Casimir inequalities for a spin-(2, ½) Heisenberg strip with two sites, two triangles and two squares per cell

Each cell n ∈ ℤ has spins aₙ and bₙ of lengths 2 and ½ (ħ = 1), and

H = Σₙ [aₙ·bₙ + aₙ·aₙ₊₁ + aₙ·bₙ₊₁ + bₙ·aₙ₊₂ + bₙ·bₙ₊₂].

Bound the ground-state energy per cell, e, in exact rationals by adding angular momenta.

Bounds and percentage ranges are rounded outwards (lower ends down, upper ends up), but a fraction's decimal after ≈ is rounded to the nearest. The gap and percentages come from the printed bounds.

Averaged over n, let x = ⟨aₙ·bₙ⟩, y = ⟨aₙ·aₙ₊₁⟩, z = ⟨aₙ·bₙ₊₁⟩, u = ⟨bₙ·aₙ₊₂⟩ and v = ⟨bₙ·bₙ₊₂⟩, so that e = x + y + z + u + v. A block here is two groups of spins, with one coupling inside each and one between them. The pairs in a group of total length A add up to [A(A + 1) − Σs(s + 1)]/2, and groups of lengths A ≥ B have a scalar product in [−B(A + 1), AB]. A block's lowest level is a linear inequality on the means, and a linear program combines these.

Single bonds give x ≥ −3/2, y ≥ −6, z ≥ −3/2, u ≥ −3/2 and v ≥ −3/4, so e ≥ −3/2 − 6 − 3/2 − 3/2 − 3/4 = −45/4 = −11.25.

Blocks of three spins:
- (a₁ + a₂ + b₂)² ≥ 3/4 (spin ½ or more) puts its three pairs' sum at or above (3/4 − 2×6 − 3/4)/2, so x + y + z ≥ −6 (the last optimum had −9).
- With a₃ + b₃ of length 3/2 or 5/2, 5 b₁·(a₃ + b₃) + a₃·b₃ is at least −25/4 − 3/2 = −31/4 or −35/4 + 1 = −31/4, so x + 5u + 5v ≥ −31/4 (was −51/4).
- a₂·(a₁ + a₃) ≥ −2×(4 + 1), so y ≥ −5 (was −6).
- b₂·(a₁ + a₄) ≥ −½×(4 + 1), so z + u ≥ −5/2 (was −3).
- b₃·(b₁ + a₂) ≥ −½×(5/2 + 1), so z + v ≥ −7/4 (was −9/4).
Then e = (9/11)(x + y + z) + (2/11)(x + 5u + 5v) + (2/11)y + (1/11)(z + u) + (1/11)(z + v) ≥ −54/11 − 31/22 − 10/11 − 5/22 − 7/44 = −335/44 ≈ −7.6136. An optimal point is x = 7/22, y = −5, z = −29/22, u = −13/11, v = −19/44.

Blocks of four spins:
- With a₃ + b₃ of length 3/2 or 5/2, 5 (b₁ + a₂)·(a₃ + b₃) + 7 a₃·b₃ is at least −105/4 − 21/2 = −147/4 or −175/4 + 7 = −147/4, so 7x + 5y + 5z + 5u + 5v ≥ −147/4 (was −1647/44).
- a₂·(a₁ + a₃ + b₃) ≥ −2×(9/2 + 1), so 2y + z ≥ −11 (was −249/22).
- a₃·(b₁ + a₂ + a₄) ≥ −2×(9/2 + 1), so 2y + u ≥ −11 (was −123/11).
- b₂·(a₁ + a₄ + b₄) ≥ −½×(9/2 + 1), so z + u + v ≥ −11/4 (was −129/44).
- b₃·(b₁ + a₅ + b₅) ≥ −½×(3 + 1), so u + 2v ≥ −2 (was −45/22).
Then e = (1/7)(7x + 5y + 5z + 5u + 5v) + (2/21)(2y + z) + (1/21)(2y + u) + (4/21)(z + u + v) + (1/21)(u + 2v) ≥ −21/4 − 22/21 − 11/21 − 11/21 − 2/21 = −625/84 ≈ −7.4405. An optimal point is x = 19/84, y = −59/12, z = −7/6, u = −7/6, v = −5/12.

Blocks of five spins:
- a₃·(b₁ + a₂ + a₄ + b₄) ≥ −2×(5 + 1), so 2y + z + u ≥ −12 (was −73/6).
- b₃·(b₁ + a₂ + a₅ + b₅) ≥ −½×(5 + 1), so z + u + 2v ≥ −3 (was −19/6).
Then e = (1/7)(7x + 5y + 5z + 5u + 5v) + (1/7)(2y + z + u) + (1/7)(z + u + 2v) ≥ −21/4 − 12/7 − 3/7 = −207/28 ≈ −7.3929. An optimal point is x = 3/28, y = −242/49, z = −55/49, u = −1, v = −43/98. Such blocks of six gain nothing in x, y, z, u and v alone.

Bring in the uncoupled p = ⟨bₙ·aₙ₊₁⟩, which must cancel in the end:
- With b₁ + a₃ + b₃ of length 1, 2 or 3, 2 a₂·(b₁ + a₃ + b₃) + 3 (b₁·a₃ + b₁·b₃ + a₃·b₃) is at least −6 − 33/4 = −57/4, −12 − 9/4 = −57/4 or −16 + 27/4 = −37/4, so 3x + 2y + 2z + 3u + 3v + 2p ≥ −57/4.
- With b₁ + a₂ + a₃ of length ½, 3/2, 5/2, 7/2 or 9/2, 3 b₃·(b₁ + a₂ + a₃) + b₁·a₂ + b₁·a₃ + a₂·a₃ is at least −33/4, −33/4, −29/4, −21/4 or −9/4, so 3x + y + 3z + u + 3v + p ≥ −33/4.
- With b₁ + a₂ and a₃ + b₃ of lengths (3/2, 3/2), (3/2, 5/2), (5/2, 3/2) or (5/2, 5/2), 5 (b₁ + a₂)·(a₃ + b₃) + 3 b₁·a₂ + 7 a₃·b₃ is at least −75/4 − 9/2 − 21/2 = −135/4, −105/4 − 9/2 + 7 = −95/4, −105/4 + 3 − 21/2 = −135/4 or −175/4 + 3 + 7 = −135/4, so 7x + 5y + 5z + 5u + 5v + 3p ≥ −135/4.
- With a₁ + a₂ of length 0, 1, 2, 3 or 4, −4 b₁·(a₁ + a₂) + a₁·a₂ is at least −6, −7, −7, −6 or −4, so −4x + y − 4p ≥ −7.
- With a₂ + b₃ of length 3/2 or 5/2, −5 b₁·(a₂ + b₃) + a₂·b₃ is at least −15/4 − 3/2 = −21/4 or −25/4 + 1 = −21/4, so z − 5v − 5p ≥ −21/4.
Then e = (7/102)(7x + 5y + 5z + 5u + 5v) + (3/34)(3x + 2y + 2z + 3u + 3v + 2p) + (5/136)(3x + y + 3z + u + 3v + p) + (29/408)(7x + 5y + 5z + 5u + 5v + 3p) + (3/34)(−4x + y − 4p) + (1/68)(z − 5v − 5p) ≥ −343/136 − 171/136 − 165/544 − 1305/544 − 21/34 − 21/272 = −122/17 ≈ −7.1765. An optimal point is x = −59/136, y = −161/34, z = −37/68, u = −191/136, v = −1/17, p = 1.

Bring in the uncoupled q = ⟨bₙ·bₙ₊₁⟩, r = ⟨aₙ·aₙ₊₂⟩ and t = ⟨aₙ·bₙ₊₂⟩, which must cancel in the end:
- With b₁ + a₂ + b₂ + a₃ of length 0, 1, 2, 3, 4 or 5, 4 b₃·(b₁ + a₂ + b₂ + a₃) + b₁·a₂ + b₁·b₂ + b₁·a₃ + a₂·b₂ + a₂·a₃ + b₂·a₃ is at least −27/4, −39/4, −39/4, −35/4, −27/4 or −15/4, so 5x + y + 4z + u + 4v + 2p + 5q ≥ −39/4.
- With a₁ + b₁ + b₂ + a₃ + b₃ of length ½, 3/2, 5/2, 7/2, 9/2 or 11/2, 7 a₂·(a₁ + b₁ + b₂ + a₃ + b₃) + 4 (a₁·b₁ + a₁·b₂ + a₁·a₃ + a₁·b₃ + b₁·b₂ + b₁·a₃ + b₁·b₃ + b₂·a₃ + b₂·b₃ + a₃·b₃) is at least −75/2, −105/2, −60, −60, −56 or −48, so 15x + 14y + 11z + 4u + 4v + 11p + 8q + 4r + 4t ≥ −60.
- With a₁ + b₂ + a₃ + b₃ of length 0, 1, 2, 3, 4 or 5, 2 a₂·(a₁ + b₂ + a₃ + b₃) + a₁·b₂ + a₁·a₃ + a₁·b₃ + b₂·a₃ + b₂·b₃ + a₃·b₃ is at least −27/4, −47/4, −63/4, −67/4, −67/4 or −63/4, so 3x + 4y + 3z + p + q + r + t ≥ −67/4.
- With b₁ + a₃ + b₃ and a₁ + b₂ of lengths (1, 3/2), (1, 5/2), (2, 3/2), (2, 5/2), (3, 3/2) or (3, 5/2), −20 (a₁ + b₂)·(b₁ + a₃ + b₃) + 25 (b₁·a₃ + b₁·b₃ + a₃·b₃) + 8 a₁·b₂ is at least −443/4, −443/4, −363/4, −443/4, −183/4 or −343/4, so 5x + 8z + 25u + 25v − 20p − 40q − 20r − 20t ≥ −443/4.
- With b₁ + a₃ + b₃ and a₁ + b₂ of lengths (1, 3/2), (1, 5/2), (2, 3/2), (2, 5/2), (3, 3/2) or (3, 5/2), −30 (a₁ + b₂)·(b₁ + a₃ + b₃) + 25 (b₁·a₃ + b₁·b₃ + a₃·b₃) + 22 a₁·b₂ is at least −587/4, −487/4, −567/4, −587/4, −447/4 or −587/4, so −5x + 22z + 25u + 25v − 30p − 60q − 30r − 30t ≥ −587/4.
- With b₂ + a₃ + b₃ of length 1, 2 or 3, 6 b₁·(b₂ + a₃ + b₃) + b₂·a₃ + b₂·b₃ + a₃·b₃ is at least −6 − 11/4 = −35/4, −9 − 3/4 = −39/4 or −12 + 9/4 = −39/4, so x + 6u + 6v + p + 7q ≥ −39/4.
Then e = (211/8337)(5x + y + 4z + u + 4v + 2p + 5q) + (11/8337)(15x + 14y + 11z + 4u + 4v + 11p + 8q + 4r + 4t) + (1993/8337)(3x + 4y + 3z + p + q + r + t) + (1137/277900)(5x + 8z + 25u + 25v − 20p − 40q − 20r − 20t) + (1129/208425)(−5x + 22z + 25u + 25v − 30p − 60q − 30r − 30t) + (4237/33348)(x + 5u + 5v) + (134/8337)(x + 6u + 6v + p + 7q) + (211/13895)(z − 5v − 5p) ≥ −2743/11116 − 220/2779 − 133531/33348 − 503691/1111600 − 662723/833700 − 131347/133392 − 871/5558 − 633/7940 = −226741/33348 ≈ −6.7992.

All two-group blocks of up to six among nine consecutive spins (ordered a₁, b₁, a₂, …), with 16 unknowns, give e ≥ −6.4210 from 16 inequalities, a separate certificate that is not printed. The uncoupled p, q, r and t were picked with hindsight, by trying subsets of the means in this program's certificate.

From above, take products of blocks in which two groups at full length are coupled to their least total spin. The projection theorem gives the moments, and a bond between blocks has their product. Periods of 1, 2, 3 and 4 cells were searched.
- Single spins, repeated every two cells: point a₁, b₂ up and b₁, a₂ down. Then x = −1, y = −4, z = 1, u = −1 and v = 1/4, so e ≤ −19/4 = −4.75.
- Pairs: nothing lower was found.
- Up to four spins, repeated every four cells: couple a₃ with b₁ to total spin 3/2, pointing down, so that ⟨b₁·a₃⟩ = −3/2, ⟨aᶻ₃⟩ = −9/5 and ⟨bᶻ₁⟩ = 3/10; couple b₃ + a₄ + a₆ (spin 9/2) with a₅ to total spin 5/2, pointing up, so that, for example, ⟨b₃·a₅⟩ = −11/9, ⟨a₄·a₅⟩ = −44/9, ⟨bᶻ₃⟩ = 55/126, ⟨aᶻ₄⟩ = 110/63 and ⟨aᶻ₅⟩ = −10/7; point b₂, b₄ down. Then x = (−3/7 − 2×55/63 − 11/14)/4 = −373/504, y = (−2×44/9 − 2×22/7)/4 = −253/63, z = (5/7 + 3025/3969 + 9/10 + 11/21)/4 = 115111/158760, u = (−3/2 − 2×55/63 − 11/9)/4 = −563/504 and v = (2×11/84 + 2×1/4)/4 = 4/21, so e ≤ −787049/158760 ≈ −4.9575.

Numerically, locally translation-invariant density matrices on 7 spins certify e ≥ −6.100 (0.6 s for the best cluster tried), and a matrix-product state of bond dimension 32 certifies e ≤ −5.972 (3 s). The gap between the rational bounds −6.4210 (from all two-group blocks) and −787049/158760 is 1.464, about 25% of |e| ≈ 5.972. By the numerical bounds, the rational lower bound's own error is 21 to 31% of that gap.

The matrix-product state has x = −0.864, y = −4.367, z = 0.413, u = −1.287, v = 0.133, p = 0.916, q = −0.225, r = 2.842 and t = −0.188 (uncertified). Its excess over −226741/33348 is the sum of each inequality's slack times its multiplier:

inequality | slack | multiplier | product
5x + y + 4z + u + 4v + 2p + 5q ≥ −39/4 | 2.667 | 211/8337 | 0.067
15x + 14y + 11z + 4u + 4v + 11p + 8q + 4r + 4t ≥ −60 | 4.721 | 11/8337 | 0.006
3x + 4y + 3z + p + q + r + t ≥ −67/4 | 1.274 | 1993/8337 | 0.305
5x + 8z + 25u + 25v − 20p − 40q − 20r − 20t ≥ −443/4 | 18.484 | 1137/277900 | 0.076
−5x + 22z + 25u + 25v − 30p − 60q − 30r − 30t ≥ −587/4 | 37.706 | 1129/208425 | 0.204
x + 5u + 5v ≥ −31/4 | 1.116 | 4237/33348 | 0.142
x + 6u + 6v + p + 7q ≥ −39/4 | 1.303 | 134/8337 | 0.021
z − 5v − 5p ≥ −21/4 | 0.418 | 211/13895 | 0.006

These products, from the rounded means, add up to 0.827.

With coupling J on the v bonds, e = x + y + z + u + Jv. Keep to coupled pairs. Other blocks then matter too:
- With a₁ + a₂ of length 0, 1, 2, 3 or 4, 4 b₂·(a₁ + a₂) + a₁·a₂ is at least −6, −9, −9, −8 or −6, so 4x + y + 4z ≥ −9.
- With b₁ + b₃ of length 0 or 1, a₃·(b₁ + b₃) + 3 b₁·b₃ is at least 0 − 9/4 = −9/4 or −3 + 3/4 = −9/4, so x + u + 3v ≥ −9/4.
- b₃·(b₁ + a₂ + b₅) ≥ −½×(3 + 1), so z + 2v ≥ −2.

J | optimal x, y, z, u, v | e ≥
0 to 5/7 | −1/16, −19/4, −1, −3/2, −1/80 | −117/16 − (1/80)J
5/7 to 19/25 | 1/16, −19/4, −9/8, −11/8, −3/16 | −115/16 − (3/16)J
19/25 to 1 | 3/28, −100/21, −7/6, −55/42, −11/42 | −599/84 − (11/42)J
1 to 4 | 3/28, −104/21, −23/21, −1, −19/42 | −583/84 − (19/42)J